Onsager's lower bound for the nihonium atom

The nihonium atom has 113 electrons and a fixed nucleus, with H = Σᵢ(−½∇ᵢ² − 113/rᵢ) + W (continuum, nonrelativistic, atomic units), where W sums 1/rᵢⱼ over 6328 pairs. Bound its lowest energy E by replacing W with a one-electron potential.

Bounds are rounded outwards (lower ones down, upper ones up). Gaps and percentages come from the printed numbers.

The Hartree–Fock determinant [Rn] 5f¹⁴ 6d¹⁰ 7s² 7p ²P° gives E ≤ −41809. Its repulsion, 15463, is a spherical Hartree energy of 16067 less X = 604 for exchange and self-interaction. Dropping W leaves hydrogenic shells with 2, 8, 18, 32, 50 and 3 electrons, so E ≥ −113²(2/2 + 8/8 + 18/18 + 32/32 + 50/50 + 3/72) ≥ −64378.

Smear each electron into a unit cloud ∝ exp(−|x − xᵢ|²/s²). By Newton's theorem two clouds repel by at most 1/rᵢⱼ, and the 113 clouds minus any screening charge σ have positive Coulomb energy, a square that we drop. If σ is a sum of Gaussians with charges q and radii a,

W ≥ Σᵢu(rᵢ) − D,  u(r) = Σq erf(r/√(a² + s²))/r − 1/(√(2π)s),  D = ΣΣqq′/√(π(a² + a′²)).

The electrons are now independent, so E is at least the sum of the 113 lowest levels of −½∇² − 113/r + u, less D. One Gaussian, with q = 84, a = 0.2 and s = 0.05, makes u = 84 erf(r/√0.0425)/r − 1/(0.05√(2π)) and D = 84²/(0.2√(2π)) ≤ 14074.69. Sturm counts bound the levels from below, per electron: 1s² −5933.57, 2s² −1155.85, 2p⁶ −1152.62, 3s² −310.41, 3p⁶ −304.27, 3d¹⁰ −291.39, 4s² −89.71, 4p⁶ −83.65, 4d¹⁰ −70.53, 4f¹⁴ −47.68, 5s² −45.15, 5p⁶ −42.63, 5d¹⁰ −37.68, 5f¹⁴ −30.70, 6s² −29.85, 6p⁶ −28.64, 6d¹⁰ −26.27, 5g³ −24.89, so E ≥ −30230.63 − 14074.69 ≥ −44306.

Mean radii run from 0.013 to 4.2, so let each electron take, at each r, the allowed s that makes u largest. Each row refits the parameters (the first four rows start from the later ones), and its gap is measured from −41809.

Gaussians in σ | total charge | allowed widths | E ≥ | gap | gap/X | seconds
1 | 84 | 0.05 | −44306 | 2497 | 4.13 | 1
6 | 111.57 | 0.039 | −43206 | 1397 | 2.31 | 1
6 | 112 | 0.022, 0.086 | −42683 | 874 | 1.45 | 2
6 | 111.9 | 0.017, 0.046, 0.15 | −42539 | 730 | 1.21 | 2
1 | 82.7 | all | −43863 | 2054 | 3.40 | 0.9
2 | 100.5 | all | −42632 | 823 | 1.36 | 1
3 | 107.2 | all | −42436 | 627 | 1.04 | 2
4 | 109.7 | all | −42408 | 599 | 0.992 | 3
5 | 111.9 | all | −42400 | 591 | 0.978 | 4
6 | 112.5 | all | −42399 | 590 | 0.977 | 4

Of the first row's gap, more Gaussians alone remove 44%, free widths alone 18%, and both 76%.

With the single width 0.039, (q, a) = (0.67, 0.035), (3.8, 0.046), (13.2, 0.075), (33.9, 0.18), (38.3, 0.49), (21.7, 1.3) gives D ≤ 15257.98 and, per electron, the lower bounds 1s² −5822.83, 2s² −1078.88, 2p⁶ −1066.57, 3s² −293.55, 3p⁶ −282.27, 3d¹⁰ −256.77, 4s² −88.70, 4p⁶ −82.43, 4d¹⁰ −69.28, 4f¹⁴ −49.24, 5s² −28.93, 5p⁶ −26.09, 5d¹⁰ −20.56, 5f¹⁴ −13.27, 6s² −13.06, 6p⁶ −12.11, 6d¹⁰ −10.61, 7s² −10.52, 7p −10.43, so E ≥ −27947.53 − 15257.98 ≥ −43206.

The last row's (q, a) = (1.5, 0.012), (5, 0.033), (13.7, 0.079), (32.4, 0.19), (38.3, 0.49), (21.6, 1.3) gives D ≤ 16051.25 (the unrounded sum of self-energies near 74.8, 302, 948, 2204, 1194, 143 and cross terms near 241, 290, 288, 132, 28.1, 903, 948, 440, 93.7, 2434, 1193, 256, 2664, 601, 672). At a few radii, with one term for each Gaussian and the smeared electron's self-energy last, adding the terms as rounded:

r | best s | u(r) | screened charge 113 − ru
0.01 | 0.0094 | 97 + 160 + 193 + 192 + 88 + 19 − 42 = 707 | 105.9
0.03 | 0.015 | 49 + 126 + 184 + 190 + 88 + 19 − 27 = 629 | 94.1
0.1 | 0.033 | 15.0 + 49.9 + 123.5 + 173.9 + 86.8 + 18.7 − 12.1 = 455.7 | 67.4
0.3 | 0.080 | 5.0 + 16.7 + 45.7 + 103.7 + 77.5 + 18.4 − 5.0 = 262.0 | 34.4
1 | 0.29 | 1.50 + 5.00 + 13.70 + 32.40 + 37.80 + 15.37 − 1.38 = 104.39 | 8.6
3 | 1.1 | 0.50 + 1.67 + 4.57 + 10.80 + 12.76 + 7.11 − 0.36 = 37.05 | 1.9
10 | 4.1 | 0.150 + 0.500 + 1.369 + 3.238 + 3.828 + 2.158 − 0.097 = 11.146 | 1.5

Its lowest levels, beside those of the bare nucleus:

subshell | electrons | −113²/2n² | level ≥ | running sum
1s | 2 | −6385 | −5691.92 | −11383.84
2s | 2 | −1596 | −1035.35 | −13454.54
2p | 6 | −1596 | −1010.48 | −19517.42
3s | 2 | −709 | −282.13 | −20081.68
3p | 6 | −709 | −268.95 | −21695.38
3d | 10 | −709 | −243.69 | −24132.28
4s | 2 | −399 | −80.96 | −24294.20
4p | 6 | −399 | −74.34 | −24740.24
4d | 10 | −399 | −61.69 | −25357.14
4f | 14 | −399 | −43.84 | −25970.90
5s | 2 | −255 | −20.60 | −26012.10
5p | 6 | −255 | −17.64 | −26117.94
5d | 10 | −255 | −12.18 | −26239.74
5f | 14 | −255 | −5.08 | −26310.86
6s | 2 | −177 | −3.80 | −26318.46
6p | 6 | −177 | −2.75 | −26334.96
6d | 10 | −177 | −1.06 | −26345.56
7s | 2 | −130 | −0.48 | −26346.52
7p | 1 | −130 | −0.31 | −26346.83

So E ≥ −26346.83 − 16051.25 ≥ −42399, and the gap of 590 is 1.4% of the upper bound's size and 3.8% of the repulsion. Deleting each Gaussian in turn, without refitting, costs 69, 401, 1629, 3981, 1937 and 179.

Evaluating each step in the determinant splits the gap (uncertified):

source | first row | last row
smearing | 907 | 254
square: clouds about their spherical mean | 534 | 329
square: that mean minus σ | 875 | 3
the rest: orbital relaxation, mesh and rounding | 181 | 4

The hole energy, u minus the potential of σ, stands in for exchange. Per electron:

orbital | ⟨r⟩ | s there | exchange | hole energy | ratio
1s | 0.013 | 0.010 | −40.0 | −61.6 | 1.5
2s | 0.055 | 0.022 | −17.1 | −29.6 | 1.7
2p | 0.047 | 0.020 | −17.0 | −32.8 | 1.9
3s | 0.14 | 0.042 | −9.09 | −16.4 | 1.8
3p | 0.13 | 0.040 | −8.97 | −17.3 | 1.9
3d | 0.11 | 0.035 | −8.86 | −18.3 | 2.1
4s | 0.28 | 0.075 | −5.02 | −9.23 | 1.8
4p | 0.28 | 0.075 | −4.87 | −9.43 | 1.9
4d | 0.27 | 0.073 | −4.62 | −9.60 | 2.1
4f | 0.25 | 0.068 | −4.28 | −9.75 | 2.3
5s | 0.55 | 0.15 | −2.68 | −4.94 | 1.8
5p | 0.56 | 0.15 | −2.53 | −4.88 | 1.9
5d | 0.59 | 0.16 | −2.23 | −4.65 | 2.1
5f | 0.66 | 0.18 | −1.69 | −4.08 | 2.4
6s | 1.1 | 0.32 | −1.07 | −2.16 | 2.0
6p | 1.2 | 0.36 | −0.941 | −1.98 | 2.1
6d | 1.5 | 0.47 | −0.643 | −1.54 | 2.4
7s | 3.3 | 1.2 | −0.206 | −0.566 | 2.7
7p | 4.2 | 1.6 | −0.160 | −0.400 | 2.5

Summed over the determinant's electrons, hole energies overshoot exchange by 43, 120, 159, 162, 76, 17 and 0.96 in shells n = 1, 2, 3, 4, 5, 6 and 7. The Thomas–Fermi energy −0.768745 × 113^(7/3) = −47457 is provably too low, and with Scott's term 113²/2 it becomes −41073, which is provably too high. The gap is 3207 times the 7p orbital's binding energy, 0.184, far too coarse for ionization energies.